XY network of six spins with a mode that reaches one spin

With Pauli matrices X, Y, Z, and no cut-off on the quanta, whose energy is the unit,
H = h + a†a + gV(a + a†), g = 1,
h = 0.5(X₁ + X₂ + X₃ + X₄ + X₅ + X₆) + 0.25(X₁X₂ + Y₁Y₂ + X₂X₃ + Y₂Y₃ + X₂X₄ + Y₂Y₄ + X₂X₅ + Y₂Y₅ + X₂X₆ + Y₂Y₆ + X₃X₄ + Y₃Y₄ + X₅X₆ + Y₅Y₆),
V = Z₂.
Enclose the lowest energy E.

Bounds are rounded outwards (lower ones down, upper ones up). Gaps come from the printed numbers.

h has the lowest level −2.943. With |A|² = A†A, dropping |a + gV|² leaves h − V² ≥ −3.944, where
V² = 1.
The bound ignores the commutators
C = [h, V] = −iY₂ − 0.5i(X₁Y₂ − Y₁X₂ − X₂Y₃ + Y₂X₃ − X₂Y₄ + Y₂X₄ − X₂Y₅ + Y₂X₅ − X₂Y₆ + Y₂X₆),
D = [V, C] = −2X₂ − X₁X₂ − Y₁Y₂ − X₂X₃ − Y₂Y₃ − X₂X₄ − Y₂Y₄ − X₂X₅ − Y₂Y₅ − X₂X₆ − Y₂Y₆,
C†C = 3.5 + X₁ + X₃ + X₄ + X₅ + X₆ − 0.5(Z₁Z₂ − X₁X₃ − Y₁Y₃ − X₁X₄ − Y₁Y₄ − X₁X₅ − Y₁Y₅ − X₁X₆ − Y₁Y₆ + Z₂Z₃ + Z₂Z₄ + Z₂Z₅ + Z₂Z₆ − X₃X₄ − Y₃Y₄ − X₃X₅ − Y₃Y₅ − X₃X₆ − Y₃Y₆ − X₄X₅ − Y₄Y₅ − X₄X₆ − Y₄Y₆ − X₅X₆ − Y₅Y₆).

Eigenstates have ⟨[H, Va]⟩ = ⟨(C − V)a − gV²⟩ = 0. Adding cg times this and its adjoint turns the square into |a + g(1 − c)V − gcC|², and leaves h − g²[(1 + c²)V² − c(1 − c)D + c²C†C]. Its lowest level, a lower bound on E for any c, is at least −3.652 at c = 0.1, −3.575 at 0.15, −3.541 at 0.2, −3.551 at 0.25 and −3.603 at 0.3 (near the best of eleven values tried, 20 ms in all). For c = 0.2 the operator is
h − 1.04V² + 0.16D − 0.04C†C = −1.18 + 0.46(X₁ + X₃ + X₄ + X₅ + X₆) + 0.18X₂ + 0.09(X₁X₂ + Y₁Y₂ + X₂X₃ + Y₂Y₃ + X₂X₄ + Y₂Y₄ + X₂X₅ + Y₂Y₅ + X₂X₆ + Y₂Y₆) + 0.02(Z₁Z₂ − X₁X₃ − Y₁Y₃ − X₁X₄ − Y₁Y₄ − X₁X₅ − Y₁Y₅ − X₁X₆ − Y₁Y₆ + Z₂Z₃ + Z₂Z₄ + Z₂Z₅ + Z₂Z₆ − X₃X₅ − Y₃Y₅ − X₃X₆ − Y₃Y₆ − X₄X₅ − Y₄Y₅ − X₄X₆ − Y₄Y₆) + 0.23(X₃X₄ + Y₃Y₄ + X₅X₆ + Y₅Y₆).

The adiabatic bound works with the coordinate q = (a + a†)/2 instead. The zero-point energy of an oscillator of frequency κ gives a†a ≥ (1 − κ²)q² − (1 − κ)/2, and what is left can be minimized at each q. The lowest level of h + 2qV is concave in q, so it lies above its chords, and its slope is at most 2 in size. At q = 0, ±0.2, …, ±1.2 it is at least −2.944, −3.031, −3.254, −3.553, −3.891, −4.25, −4.621. With κ = 0.25 the worst piece is −2.455 − 1.795q + 0.9375q² − 0.375, at q ≈ 0.957, so E ≥ −3.690. A finer and wider grid gives −3.688 at κ = 0.25, and a coherent state at q = 0.9 gives E ≤ −3.258.

Ritz gives −3.262 with 1 quantum, −3.362 with 2, −3.4120 with 4 and −3.4154945 with 8. From below, E ≥ x if every 64×64 pivot Fₙ = h + n − x − (n + 1)g²VFₙ₊₁⁻¹V is positive, where a completed square shows Fₙ ≥ n/2 for large n. With that and Ritz at 19 quanta, E is in [−3.4154961, −3.4154960] (0.1 s). Relative to the shift from h's level (≈ 0.472) the gaps are 112% (square), 27% (commutator) and 58% (adiabatic).

uncertified means | h | D | C†C
lowest level at c = 0 | −2.94 | 3.87 | 4.09
at c = 0.2 | −2.93 | 3.61 | 3.82
Ritz state, with ⟨a†a⟩ ≈ 0.46 | −2.63 | 2.43 | 3.80

As g varies, with the lower bounds on the left:
g | square | commutator (c) | adiabatic (κ) | E | coherent state
0.25 | −3.006 | −2.980 (0.2) | −2.980 (0.93) | [−2.966, −2.965] | −2.943
0.5 | −3.194 | −3.091 (0.2) | −3.099 (0.7) | [−3.038, −3.037] | −2.943
0.75 | −3.506 | −3.276 (0.2) | −3.320 (0.45) | [−3.176, −3.175] | −2.970
1 | −3.944 | −3.541 (0.2) | −3.688 (0.25) | [−3.416, −3.415] | −3.258
1.5 | −5.194 | −4.560 (0.1) | −4.872 (0.1) | [−4.424, −4.423] | −4.398
2 | −6.944 | −6.295 (0.05) | −6.597 (0.05) | [−6.116, −6.115] | −6.111